Closed-form bounds for a benzenoid C₂₈H₁₆ hydrocarbon of seven rings in the Hubbard model

The molecule is C₂₈H₁₆, with the SMILES c1ccc2cc3c(cc2c1)cc1cccc2c4cccc5cccc(c54)c3c12. Its 28 carbons, numbered in that order, have one π orbital each, and the 34 bonds are 1–2–…–10, 11–12–…–26, 27–28, 1–10, 4–9, 6–27, 7–11, 12–28, 16–28, 17–26, 21–26 and 25–27. The Hamiltonian is H = −t Σ hᵢⱼ + U Σ nᵢ↑nᵢ↓, where hᵢⱼ = Σσ (c†ᵢσ cⱼσ + h.c.) hops along a bond. Here t = 1 and U = 1, so energies are in units of t.

We bracket E₀, the lowest energy of this finite lattice model with 28 π electrons, from the bond graph and its spectrum. Working figures are rounded, while bounds come from interval arithmetic.

Bounds are rounded outwards (lower ones down, upper ones up), and working figures to the nearest. Gaps and percentages come from the printed bounds, and a percentage after “at least” is rounded down.

The graph is bipartite, with the 14 atoms 1, 3, 5, 7, 9, 12, 14, 16, 18, 20, 22, 24, 26 and 27 on one sublattice and 14 on the other, so by Lieb's theorem the ground state has spin 0. Its adjacency matrix A has no zero eigenvalues, and the eigenvalues are ±x, where y = x² solves y¹⁴ − 34y¹³ + 509y¹² − … + 225 = 0. So x = 2.6310, 2.3547, 2.1494, 1.9110, 1.6641, 1.6116, 1.3329, 1.3113, 1 (four times), 0.5945 and 0.2115. Dropping the repulsion gives E₀ ≥ −2Σx ≥ −39.545.

Langer and Mattis's bound splits H − 7 by spin, into two copies of Tσ + 0.25Σsᵢ(nᵢσ − ½), where Tσ is one spin's hopping and sᵢ = 2nᵢ,−σ − 1 = ±1 is conserved. With s the diagonal matrix of those signs, each is at least −½tr√(A² + 0.0625 − 0.25(As + sA)). Changing sign on one sublattice reverses only the last term, so by concavity it can be dropped:
E₀ ≥ 7 − tr√(A² + 0.0625) ≈ 7 − 2(2.6429 + 2.3679 + 2.1639 + 1.9273 + 1.6828 + 1.6309 + 1.3561 + 1.3349 + 4×1.0308 + 0.6449 + 0.3275) = −33.4046, and the certified bound is E₀ ≥ −33.405.

Counting closed walks avoids the eigenvalues. From tr A² = 68, Jensen's inequality gives E₀ ≥ 7 − 28√(17/7 + 0.0625) ≥ −37.193. The graph has 34 bonds, 52 two-bond paths, 81 three-bond paths, 12 three-armed stars and seven 6-cycles, so tr A⁴ = 2×34 + 4×52 = 276 and tr A⁶ = 2×34 + 12×52 + 6×81 + 12×12 + 12×7 = 1406. The Gauss rule with these moments of y = x² has nodes at the roots of 388y² − 2575y + 2429, 1.13867 and 5.49793, with weights 19.71481 and 8.28519. It can only overestimate √(y + 0.0625), whose fourth derivative is negative, so E₀ ≥ −34.144, which recovers 80% of the 3.788 that Jensen lost.

From above, the free determinant has double occupancy 1/4 on each atom, so E₀ ≤ 7 − 2Σx ≤ −32.544.

The free determinant Φ can also be mixed with Σ(nᵢ↑ − ½)(nᵢ↓ − ½)Φ. Φ's bond orders pᵢⱼ = (sign A)ᵢⱼ run from 0.421 on 16–17 to 0.739 on 1–10. Before rounding, they have Σp⁴ = 4.478 over all pairs and Σp³ = 7.074 over bonds. By Wick's theorem the new state has norm² v = (28 + 2×4.478)/16 = 2.310, and lies (39.544 + 2×7.074)/(4v) = 5.811 above Φ. This two-state mixture has about −32.544 + 2.9055 − √(2.9055² + v), and gives E₀ ≤ −32.917.

With the two-state mixture, −33.405 ≤ E₀ ≤ −32.917, a gap of 1.5% of that state's binding energy from separate atoms. A matrix-product state of bond dimension 200 reaches −32.942, so at least 5% of that gap is on the upper side. Redoing the closed-form constructions at other U gives:

U | E₀ ≥ | ≤ free determinant | ≤ two-state mixture | gap to the best of these
0.25 | −37.853 | −37.794 | −37.819 | 0.090%
0.5 | −36.272 | −36.044 | −36.142 | 0.36%
2 | −28.623 | −25.544 | −26.843 | 6.6%
3 | −24.832 | −18.544 | −21.045 | 18%
4 | −21.793 | −11.544 | −15.376 | 42%